Quantum Max Cut on a graph with 6 vertices and 7 edges, with weights

On 6 qubits, hᵢⱼ = (1 − SWAPᵢⱼ)/2 projects on a singlet. Bound the top eigenvalue λ of Σ w hᵢⱼ over the 7 edges:
w = 3 on 2–4, 2–5
w = 2 on 1–2, 4–5
w = 1 on 2–3, 3–4, 5–6

Bounds are rounded outwards (lower ones down, upper ones up). Percentages come from the printed bounds, and the share of λ that the matching achieves is rounded down.

Any state's score bounds λ from below. A maximum cut, {1,3,4,5} | {2,6}, misses 3–4, 4–5, and scores 10/2 as a product state. Singlets on the matching 2–5, 3–4 leave 1/4 on the other edges, and score 4 + 9/4 = 6.25.

From above, a star of d edges has Σh ≤ (d+1)/2, so the positive parts of 2⟨h⟩ − 1 form a fractional matching. Its dual, yᵢ + yⱼ ≥ w with y = 2 on {2} and 1 on {4,5} (0 elsewhere), gives λ ≤ (13 + 4)/2 = 8.5.

Squares of Hermitian operators are nonnegative, and expand by h² = h and {hᵢⱼ, hᵢₖ} = (hᵢⱼ + hᵢₖ − hⱼₖ)/2.
  (6 − 4h₁₂ − 2h₂₄ − 3h₂₅)² = 36 − 22h₁₂ − 13h₂₄ − 18h₂₅ − 4h₁₄ − 6h₁₅ − 3h₄₅, weight 15
  (9 − 6h₁₂ − h₂₃ − 4(h₂₄ + h₂₅))² = 81 − 45h₁₂ − 10h₂₃ − 34(h₂₄ + h₂₅) − 3h₁₃ − 12(h₁₄ + h₁₅) − 2(h₃₄ + h₃₅) − 8h₄₅, weight 6
  (6 − 3(h₂₄ + h₄₅) − 4h₃₄)² = 36 − 16.5(h₂₄ + h₄₅) − 20h₃₄ − 6(h₂₃ + h₃₅) − 4.5h₂₅, weight 3
  (9 − 4h₂₅ − 5(h₄₅ + h₅₆))² = 81 − 36h₂₅ − 42.5(h₄₅ + h₅₆) − 10(h₂₄ + h₂₆) − 12.5h₄₆, weight 7
  (3 − 2(h₂₃ + h₂₄ + h₃₄))² = 9 − 6(h₂₃ + h₂₄ + h₃₄), weight 37
  (3 − 2(h₂₄ + h₂₅ + h₄₅))² = 9 − 6(h₂₄ + h₂₅ + h₄₅), weight 27
The weighted sum is ≥ 0, with constant 15×36 + 6×81 + 3×36 + 7×81 + 37×9 + 27×9 = 2277. Dropping non-edges, each coefficient of −h should reach 301w:
  1–2: 15×22 + 6×45 = 600, short by 2
  2–3: 6×10 + 3×6 + 37×6 = 300, short by 1
  2–4: 15×13 + 6×34 + 3×16.5 + 7×10 + 37×6 + 27×6 = 902.5, short by 0.5
  2–5: 15×18 + 6×34 + 3×4.5 + 7×36 + 27×6 = 901.5, short by 1.5
  3–4: 6×2 + 3×20 + 37×6 = 294, short by 7
  4–5: 15×3 + 6×8 + 3×16.5 + 7×42.5 + 27×6 = 602
  5–6: 7×42.5 = 297.5, short by 3.5
Since h ≤ 1, λ ≤ (2277 + 15.5)/301 < 7.6163.

Diagonalization certifies 7.22998 ≤ λ ≤ 7.22999. Measured from the lower end, the stars are 18% off and these squares 5.3%. At level k of a hierarchy, a semidefinite program finds the best sum of squares of degree-k polynomials in Paulis or swaps:
  Pauli level 1 (15 moments): λ ≤ 9.3693, 30% off
  swap level 1 (60 moments): λ ≤ 7.2650, 0.48% off
  Pauli level 2 (60 moments): λ ≤ 7.22999, <0.001% off
  swap level 2 (75 moments, 0.2 s): λ ≤ 7.22999, <0.001% off

Uncertified ⟨h⟩ at swap level 1 (in brackets, the top eigenstate): 0.80 (0.81) on 1–2, 0.18 (0.17) on 2–3, 0.44 (0.39) on 2–4, 0.55 (0.58) on 2–5, 0.85 (0.90) on 3–4, 0.43 (0.40) on 4–5, 0.80 (0.81) on 5–6.

Total spin 3 scores 0. For each lower total spin S, the top eigenvalue, and its bound from swap level 1 with ⟨hS²⟩ = S(S+1)⟨h⟩ imposed:
  S = 2, irrep [5,1], dimension 6 − 1 = 5: 5.889; bound 5.889
  S = 1, irrep [4,2], dimension 15 − 6 = 9: 6.760; bound 6.893
  S = 0, irrep [3,3], dimension 20 − 15 = 5: x/2 ≈ 7.230, where x⁴ − 40x³ + 580x² − 3604x + 8060 = 0; bound 7.230
Only S = 0 has a bound reaching λ.

By the printed squares alone, the matching achieves 6.25/7.6163 ≥ 82.0% of λ.